The lowest band of a two-dimensional electron in a reversing magnetic field

H = −∂²/∂x² + (−i∂/∂y − A(x))² + V(x) acts in the continuum plane. The field B = A′ is 2 for x < 0, −2 for 0 < x < 2 and 1 for x > 2, and A(0) = 0. V is 0.5 for 0 < x < 2, and otherwise 0. Enclose E, the bottom of the spectrum.

Bounds are rounded outwards (lower ones down, upper ones up), and the least values of G and the parabolas' minima are rounded down. Gaps come from the printed numbers.

Here A = 2x, −2x and x − 6 in turn. For ψ = e^(iky)f(x), the potential for f is (A − k)² + V, with lowest level E(k). The commutator of the two velocities gives H ≥ B + V ≥ −1.5. Keeping some kinetic energy, H ≥ −0.9375∂²/∂x² + 0.25B + V, a potential with steps 0.5, 0 and 0.25 whose spectrum starts above 0.239.

From above, take f = −11 + 24x − 4x² on 0.5 < x < 5.5, and 0 elsewhere.
x | ∫f² | ∫f′² | ∫Af² | ∫A²f²
0.5 to 2 | 1359/5 | 312 | −17181/20 | 98613/35
2 to 5.5 | 20923/15 | 1064/3 | −151949/40 | 669193/60
The best k is ⟨A⟩ ≈ −2.79467, with energy 0.4000 + 8.3824 − 7.8102 + 0.0815 (the last from V), so E ≤ 1.054.

At k = −3, for any continuous F, expanding ∫(f′ + Ff)² ≥ 0 bounds E(k) by the least of G = F′ − F² + (A + 3)² + V.
x | F | G | least
below 0 | 0.84 + 0.8x | 9.0944 + 10.656x + 3.36x² | 0.645
0 to 0.5 | 0.84 − 3.24x | 5.5544 − 6.5568x − 6.4976x² | 0.651
0.5 to 1 | −0.72 − 0.12x | 8.8616 − 12.1728x + 3.9856x² | 0.674
1 to 1.5 | −1.36 + 0.52x | 8.1704 − 10.5856x + 3.7296x² | 0.659
1.5 to 2 | −1.3 + 0.48x | 8.29 − 10.752x + 3.7696x² | 0.643
2 to 2.5 | −1.14 + 0.4x | 8.1004 − 5.088x + 0.84x² | 0.630
2.5 to 3 | −1.84 + 0.68x | 6.2944 − 3.4976x + 0.5376x² | 0.640
3 to 3.5 | −1.96 + 0.72x | 5.8784 − 3.1776x + 0.4816x² | 0.636
3.5 to 4 | −1.96 + 0.72x | 5.8784 − 3.1776x + 0.4816x² | 0.656
4 to 4.5 | −1 + 0.48x | 8.48 − 5.04x + 0.7696x² | 0.633
above 4.5 | −3.34 + x | −1.1556 + 0.68x | 1.904
So E(−3) ≥ 0.630, against an uncertified estimate of 0.883.

Outside −8 ≤ k ≤ 4, |A − k| ≥ 4 for 0 ≤ x ≤ 2. Any zero of A − k then has 2.5 magnetic lengths of uniform field on each side. Cut out with Neumann ends, that oscillator starts above 0.98|B|, and the potential is higher everywhere else, so E(k) ≥ 0.98. In between, E(k) − k² is a minimum of functions linear in k, so it's concave and lies above its chords. Fine step potentials bound E(k) at each node:
k | E(k) ≥ | parabola below E back to the last node (rounded) | its minimum
−8 | 1.999 | – | –
−6.5 | 1.999 | k² + 14.5000k + 53.9990 | 1.436 at −7.25
−5 | 1.999 | k² + 11.5000k + 34.4990 | 1.436 at −5.75
−3.8 | 1.261 | k² + 8.1850k + 17.9240 | 1.175 at −4.09
−3.3 | 0.931 | k² + 6.4400k + 11.2930 | 0.931 at −3.3
−2.7 | 0.904 | k² + 5.9550k + 9.6925 | 0.826 at −2.98
−2 | 0.987 | k² + 4.8186k + 6.6241 | 0.819 at −2.41
−1.3 | 0.999 | k² + 3.3171k + 3.6213 | 0.870 at −1.66
−0.5 | 0.999 | k² + 1.8000k + 1.6490 | 0.839 at −0.90
0.2 | 0.999 | k² + 0.3000k + 0.8990 | 0.876 at −0.15
1 | 0.999 | k² − 1.2000k + 1.1990 | 0.839 at 0.60
1.8 | 0.999 | k² − 2.8000k + 2.7990 | 0.839 at 1.40
2.5 | 0.999 | k² − 4.3000k + 5.4990 | 0.876 at 2.15
3.2 | 0.999 | k² − 5.7000k + 8.9990 | 0.876 at 2.85
4 | 0.999 | k² − 7.2000k + 13.7990 | 0.839 at 3.60
The weakest stretch, −2.7 to −2, gives E ≥ 0.819.

Finite elements at k = −2.972 give E ≤ 0.88265. Adding nodes where the bound is weakest, with each E(k) bounded to five places:
nodes | weakest k | lower | gap/max abs(B) | seconds
2 | −1.96 | −35 | 18 | 0.8
4 | −4.92 | −7.6 | 4.2 | 1
7 | −3.33 | −0.8 | 0.84 | 2
11 | 1.75 | 0.43 | 0.23 | 3
16 | −2.98 | 0.827 | 0.028 | 5
22 | −1.66 | 0.870 | 0.0063 | 7
30 | −2.96 | 0.88252 | 6.5e-5 | 9
With 30 nodes, the parabolas stay above the unrounded upper bound outside [−3, −2.89], so any minimizing k lies there.

At k = −2.972, ⟨x⟩ ≈ 2.81, ⟨(A − k)²⟩ ≈ 0.403 and E″ ≈ 0.75, and the regions hold 2.9e-4, 0.1612 and 0.8385 of the state (uncertified). The band dips at least 0.117 below the bulk Landau level 1.